Casimir inequalities for a spin-½ Heisenberg strip with four sites and one hexagon per cell

Each cell n ∈ ℤ has spins aₙ, bₙ, cₙ and dₙ of length ½ (ħ = 1), and

H = Σₙ [4 (aₙ·bₙ + cₙ·aₙ₊₁ + bₙ·dₙ + dₙ·cₙ₊₁) + 3 aₙ·aₙ₊₁].

Bound the ground-state energy per cell, e, in exact rationals by adding angular momenta.

Bounds and percentage ranges are rounded outwards (lower ends down, upper ends up), but a fraction's decimal after ≈ is rounded to the nearest. The gap and percentages come from the printed bounds.

Averaged over n, let x = ⟨aₙ·bₙ + cₙ·aₙ₊₁⟩/2, y = ⟨aₙ·aₙ₊₁⟩ and z = ⟨bₙ·dₙ + dₙ·cₙ₊₁⟩/2, so that e = 8x + 3y + 8z. A block here is two groups of spins, with one coupling inside each and one between them. The pairs in a group of total length A add up to [A(A + 1) − Σs(s + 1)]/2, and groups of lengths A ≥ B have a scalar product in [−B(A + 1), AB]. A block's lowest level, averaged over its images under the lattice's symmetries, is a linear inequality on the means, and a linear program combines these.

Single bonds give x ≥ −3/4, y ≥ −3/4 and z ≥ −3/4, so e ≥ −6 − 9/4 − 6 = −57/4 = −14.25.

Blocks of three spins:
- a₂·(c₁ + b₂) ≥ −½×(1 + 1), so x ≥ −1/2 (the last optimum had −3/4).
- a₂·(a₁ + a₃) ≥ −½×(1 + 1), so y ≥ −1/2 (was −3/4).
- d₁·(b₁ + c₂) ≥ −½×(1 + 1), so z ≥ −1/2 (was −3/4).
Then e = 8x + 3y + 8z ≥ −4 − 3/2 − 4 = −19/2 = −9.5. An optimal point is x = −1/2, y = −1/2, z = −1/2.

Blocks of four spins:
- a₂·(a₁ + c₁ + b₂) ≥ −½×(3/2 + 1), so 2x + y ≥ −5/4 (was −3/2).
Then e = 2x + 3(2x + y) + 8z ≥ −1 − 15/4 − 4 = −35/4 = −8.75. An optimal point is x = −1/2, y = −1/4, z = −1/2. Such blocks of five or six gain nothing in x, y and z alone.

All two-group blocks of up to six among nine consecutive spins (ordered a₁, b₁, c₁, d₁, a₂, …), with 21 unknowns, stay at −35/4.

From above, take products of blocks in which two groups at full length are coupled to their least total spin. The projection theorem gives the moments, and a bond between blocks has their product. Periods of 1 and 2 cells were searched.
- Single spins, repeated every two cells: point a₁, c₁, d₁, b₂ up and b₁, a₂, c₂, d₂ down. Then x = −1/4, y = −1/4 and z = −1/4, so e ≤ −19/4 = −4.75.
- Pairs, repeated every cell: couple a₁ with b₁ to a singlet, so that ⟨a₁·b₁⟩ = −3/4; likewise d₁ with c₂. Then x = (−3/4 + 0)/2 = −3/8, y = 0 and z = (0 − 3/4)/2 = −3/8, so e ≤ −6.
- Up to five spins, repeated every two cells: couple b₁ + c₂ (spin 1) with d₁ to total spin ½, pointing down, so that, for example, ⟨b₁·d₁⟩ = −1/2, ⟨bᶻ₁⟩ = −1/3 and ⟨dᶻ₁⟩ = 1/6; likewise b₂ + c₃ with d₂, pointing up; point a₁ up and a₂ down. Then x = −1/6, y = −1/4 and z = −1/2, so e ≤ −73/12 ≈ −6.0833.

Numerically, locally translation-invariant density matrices on 11 spins certify e ≥ −7.814 (1 s for the best cluster tried), and a matrix-product state of bond dimension 32 certifies e ≤ −7.530 (1 s). The gap between the rational bounds −35/4 and −73/12 is 2.67, about 35% of |e| ≈ 7.530. By the numerical bounds, the rational lower bound's own error is 35 to 46% of that gap.

The matrix-product state has x = −0.3877, y = −0.2430 and z = −0.4625 (uncertified). Its excess over −35/4 is the sum of each inequality's slack times its multiplier:

inequality | slack | multiplier | product
x ≥ −1/2 | 0.1123 | 2 | 0.2246
2x + y ≥ −5/4 | 0.2316 | 3 | 0.6948
z ≥ −1/2 | 0.0375 | 8 | 0.3000

These products, from the rounded means, add up to 1.2194.

With coupling J on the x and z bonds, e = 2Jx + 3y + 2Jz. Other blocks then matter too:
- a₂·(a₁ + c₁ + a₃) ≥ −½×(3/2 + 1), so x + 2y ≥ −5/4.
- a₂·(a₁ + c₁ + b₂ + a₃) ≥ −½×(2 + 1), so x + y ≥ −3/4.

J | optimal x, y, z | e ≥
0 to 3/2 | −1/4, −1/2, −1/2 | −3/2 − (3/2)J
3/2 to 12 | −1/2, −1/4, −1/2 | −3/4 − 2J